An expectation value from energy bounds for a sextic potential on the line

(a) A particle on the line has H = −d²/dx² + V with V = x⁶/2 + 9x⁴ + 2x² (ħ²/2m = 1). E₀ is its lowest energy. Enclose ⟨x²⟩₀, the average in the eigenstate of energy E₀.
(b) E₀ is its lowest energy among odd states. Enclose ⟨|x|⟩₀, the average in the eigenstate of energy E₀. The rest is as in (a).

Bounds are rounded outwards (lower ones down, upper ones up). Gaps and percentages come from the rounded numbers as printed.

(a) The ground state has no node, so work among even states. By symmetry all formulas are written for x > 0.

If H + λO ≥ e, then E₀ + λ⟨O⟩₀ ≥ e. With an upper bound on E₀, each sign of λ bounds ⟨O⟩₀ from one side. Here O = x². Take ψ = (1 + 4x²/3)φ with φ = e^(−5x²/2), so that ψ′/φ = −20x³/3 − 7x/3. Averaging over the normalized φ², ⟨xⁿ⁺²⟩/⟨xⁿ⟩ = (n + 1)/10, so ⟨x²⟩ = 1/10, ⟨x⁴⟩ = 3/100, ⟨x⁶⟩ = 3/200, ⟨x⁸⟩ = 21/2000 and ⟨x¹⁰⟩ = 189/20000. Then
  norm = ⟨16x⁴/9 + 8x²/3 + 1⟩ = 4/75 + 4/15 + 1 = 33/25
  kinetic = ⟨400x⁶/9 + 280x⁴/9 + 49x²/9⟩ = 2/3 + 14/15 + 49/90 = 193/90
  potential = ⟨8x¹⁰/9 + 52x⁸/3 + 505x⁶/18 + 43x⁴/3 + 2x²⟩ = 21/2500 + 91/500 + 101/240 + 43/100 + 1/5 = 37237/30000
and E₀ ≤ (193/90 + 37237/30000)/(33/25) = 27701/10800 < 2.5650. That decimal is used below.

For real W(x), integrating ‖ψ′ + Wψ‖² by parts gives H = A†A + U, with A = d/dx + W and U = V + W′ − W² (W(0) = 0 leaves no boundary term). As A†A ≥ 0, H ≥ inf U, and a number lies under U if the difference can be written with no negative term.

With λ = 10, V becomes x⁶/2 + 9x⁴ + 12x². For W = 7x³/10 + x²/5 + 58x/15,
  W′ = 21x²/10 + 2x/5 + 58/15 and W² = 49x⁶/100 + 7x⁵/25 + 409x⁴/75 + 116x³/75 + 3364x²/225
  U = x⁶/100 − 7x⁵/25 + 266x⁴/75 − 116x³/75 − 383x²/450 + 2x/5 + 58/15
  U − 58/15 = x(x − 1/2)²[(1/100)x(x − 27/2)² + 871x/600 + 259/200] + (1/2)x(x − 3/8)² + x²/2880 + 19x/3200 ≥ 0
so H + 10O ≥ 58/15 > 3.866. Hence ⟨O⟩₀ ≥ (58/15 − 2.565)/10 = 781/6000 > 0.130.

With λ = −4, V becomes x⁶/2 + 9x⁴ − 2x². For W = 13x³/20 + 17x²/20 + 17x/10,
  W′ = 39x²/20 + 17x/10 + 17/10 and W² = 169x⁶/400 + 221x⁵/200 + 1173x⁴/400 + 289x³/100 + 289x²/100
  U = 31x⁶/400 − 221x⁵/200 + 2427x⁴/400 − 289x³/100 − 147x²/50 + 17x/10 + 17/10
  U − 17/10 = x(x − 2/3)²[(31/400)x(x − 601/93)² + 2038x/1395 + 1031/270] + 103x²/1620 + 7x/2430 ≥ 0
so H − 4O ≥ 17/10 = 1.7. Hence ⟨O⟩₀ ≤ (17/10 − 2.565)/(−4) = 173/800 < 0.217.

So 0.130 ≤ ⟨x²⟩₀ ≤ 0.217, a gap of 42% of the observable's standard deviation (0.208). Numerically (uncertified) ⟨x²⟩₀ ≈ 0.1579. On the same scale the lower bound misses it by 13%, and the upper by 28%.

(b) Writing ψ = xf(|x|) makes f a radial function in 3 dimensions, with ∇²f = f″ + 2f′/x and weight x². Below, x stands for |x|.

Here O = x. Take f = (1 + 5x²/4)φ with φ = e^(−21x²/8), so that f′/φ = −105x³/16 − 11x/4. Averaging over the normalized φ², ⟨xⁿ⁺²⟩/⟨xⁿ⟩ = 2(n + 3)/21, so ⟨x²⟩ = 2/7, ⟨x⁴⟩ = 20/147, ⟨x⁶⟩ = 40/441, ⟨x⁸⟩ = 80/1029 and ⟨x¹⁰⟩ = 1760/21609. Then
  norm = ⟨25x⁴/16 + 5x²/2 + 1⟩ = 125/588 + 5/7 + 1 = 1133/588
  kinetic = ⟨11025x⁶/256 + 1155x⁴/32 + 121x²/16⟩ = 125/32 + 275/56 + 121/56 = 2459/224
  potential = ⟨25x¹⁰/32 + 245x⁸/16 + 209x⁶/8 + 14x⁴ + 2x²⟩ = 1375/21609 + 25/21 + 1045/441 + 40/21 + 4/7 = 131813/21609
and E₀ ≤ (2459/224 + 131813/21609)/(1133/588) < 8.863. That decimal is used below.

For real W(x), integrating ‖f′ + Wf‖² by parts gives H = A†A + U, with A = d/dx + W and U = V + div W − W², where div W = W′ + 2W/x (it is enough to treat f that vanish near x = 0).

With λ = 6, V becomes x⁶/2 + 9x⁴ + 2x² + 6x. For W = 4x,
  div W = 12 and W² = 16x²
  U = x⁶/2 + 9x⁴ − 14x² + 6x + 12
  U − 2931/256 = x⁶/2 + 9x⁴ − 14x² + 6x + 141/256 = (x − 3/4)²(x⁴/2 + 3x³/4 + 315x²/32 + 459x/32 + 23/128) + (921/512)(x − 1/2)² ≥ 0
so H + 6O ≥ 2931/256 > 11.449. Hence ⟨O⟩₀ ≥ (2931/256 − 8.863)/6 > 0.431.

With λ = −6, V becomes x⁶/2 + 9x⁴ + 2x² − 6x. For W = 19x²/6 + 19/30,
  div W = 38x/3 + 19/(15x) and W² = 361x⁴/36 + 361x²/90 + 361/900
  U = x⁶/2 − 37x⁴/36 − 181x²/90 + 20x/3 − 361/900 + 19/(15x)
  x(U − 243/50) = x⁷/2 − 37x⁵/36 − 181x³/90 + 20x²/3 − 947x/180 + 19/15 = (x − 3/5)²[(x − 1)²(x³/2 + 8x²/5 + 1991x/900 + 5771/6075) + (x − 8/5)² + 23x/12150 + 52/6075] + 2222x⁴/30375 + 46x³/50625 ≥ 0
so H − 6O ≥ 243/50 = 4.86. Hence ⟨O⟩₀ ≤ (243/50 − 8.863)/(−6) = 4003/6000 < 0.668.

So 0.431 ≤ ⟨|x|⟩₀ ≤ 0.668, a gap of 101% of the observable's standard deviation (0.234). Numerically (uncertified) ⟨|x|⟩₀ ≈ 0.5890. On the same scale the lower bound misses it by 68%, and the upper by 34%.